Densest packings on the triangular bilayer that avoid given separations

The infinite triangular bilayer consists of the integer points (x, y, z) with z = 0 or 1, with metric R² = x² + xy + y² + z². Each site has an occupation n = 0 or 1. Pairs fall into symmetry classes, and no two particles may form a pair of an excluded class.

class | R² | example | pairs per site
1 | 1 | (0,0,0) to (1,0,0), Δz = 0 | 3
1′ | 1 | (0,0,0) to (0,0,1), Δz = ±1 | 1/2
3 | 3 | (0,0,0) to (1,1,0) | 3
4 | 4 | (0,0,0) to (2,0,0), Δz = 0 | 3
4′ | 4 | (0,0,0) to (1,1,1), Δz = ±1 | 3

Bound the greatest density θ of this hard-core gas, over all configurations, when the excluded classes are {1′, 3}, {1, 1′, 3}, {1, 1′, 3, 4} or {1, 1′, 3, 4, 4′}.

An inequality that holds in every state of a small cluster can be averaged over all the cluster's symmetry images. That makes it a linear constraint on θ = ⟨n⟩ and on each class's P = ⟨nᵢnⱼ⟩ in any configuration, periodic or not. Below, a, b, c, … are the values on a cluster's sites, in order, and brackets give the classes of their pairs.

Excluding {1′, 3}.
On the pair a (0,0,0), b (0,0,1) [excluded], ⟨(1−a)(1−b)⟩ = 1 − 2θ ≥ 0. Hence θ ≤ 1/2.
On the equilateral triangle a (2,0,0), b (0,1,0), c (1,2,0) [all pairs excluded], only one particle fits, so 1 − 3θ ≥ 0. Hence θ ≤ 1/3.
With particles only where y − z ≡ 0 mod 3 (6-site cell), θ = 1/3 is attained.

Excluding {1, 1′, 3}.
On the rhombus a (0,0,0), b (1,0,0), c (0,1,0), d (1,1,0) [all pairs excluded], only one particle fits, so 1 − 4θ ≥ 0. Hence θ ≤ 1/4.
With particles only at (0,0,0), (1,1,1), with periods (2,0,0), (0,2,0) (8-site cell), θ = 1/4 is attained.

Excluding {1, 1′, 3, 4}.
On the centred hexagon a (1,0,0), b (2,0,0), c (0,1,0), d (1,1,0), e (2,1,0), f (0,2,0), g (1,2,0) [all pairs excluded], only one particle fits, so 1 − 7θ ≥ 0. Hence θ ≤ 1/7.
With particles only where 2x − y + z ≡ 0 mod 7 (14-site cell), θ = 1/7 is attained.

Excluding {1, 1′, 3, 4, 4′}.
On a (1,0,0), b (2,0,0), c (0,1,0), d (0,2,0), e (0,0,1) [ab, ac, ad, bc, bd, cd excluded; ae, ce in a further class 2, with R² = 2; be, de in a further class 5, with R² = 5], the integer N = a+b+c+d−e has ⟨N⟩ = 3θ and ⟨N²⟩ = 5θ − 4P₂ − 4P₅, so N(N−1) ≥ 0 gives θ − 2P₂ − 2P₅ ≥ 0. On a (1,0,0), b (2,0,0), c (0,1,0), d (2,1,0), e (0,2,0), f (1,2,0), g (1,1,1) [ab, ac, ad, ae, af, bc, bd, be, bf, cd, ce, cf, de, df, ef excluded; ag, bg, cg, dg, eg, fg in 2], N = a+b+c+d+e+f−g has ⟨N⟩ = 5θ and ⟨N²⟩ = 7θ − 12P₂, so N(N−1) ≥ 0 gives θ − 6P₂ ≥ 0. On a (1,0,0), b (2,0,0), c (0,1,0), d (2,1,0), e (0,2,0), f (1,2,0), g (1,0,1), k (2,0,1), l (0,1,1), m (2,1,1), o (0,2,1), p (1,2,1) [48 pairs excluded; ak, al, bg, bm, cg, co, dk, dp, el, ep, fm, fo in 2; ap, bo, cm, dl, ek, fg in 5], N = a+b+c+d+e+f+g+k+l+m+o+p has ⟨N⟩ = 12θ and ⟨N²⟩ = 12θ + 24P₂ + 12P₅, so (N−1)(N−2) ≥ 0 gives 1 − 12θ + 12P₂ + 6P₅ ≥ 0. Adding these three with weights 3, 1 and 1 cancels P₂ and P₅ and leaves 1 − 8θ ≥ 0. Hence θ ≤ 1/8.
With particles only where 2x − y + 2z ≡ 0 mod 8 (16-site cell), θ = 1/8 is attained.

excluded classes | sites in the largest cluster that the bound uses | upper bound | packing's density | gap relative to that density
{1′, 3} | 3 | 1/3 | 1/3 | 0
{1, 1′, 3} | 4 | 1/4 | 1/4 | 0
{1, 1′, 3, 4} | 7 | 1/7 | 1/7 | 0
{1, 1′, 3, 4, 4′} | 12 | 1/8 | 1/8 | 0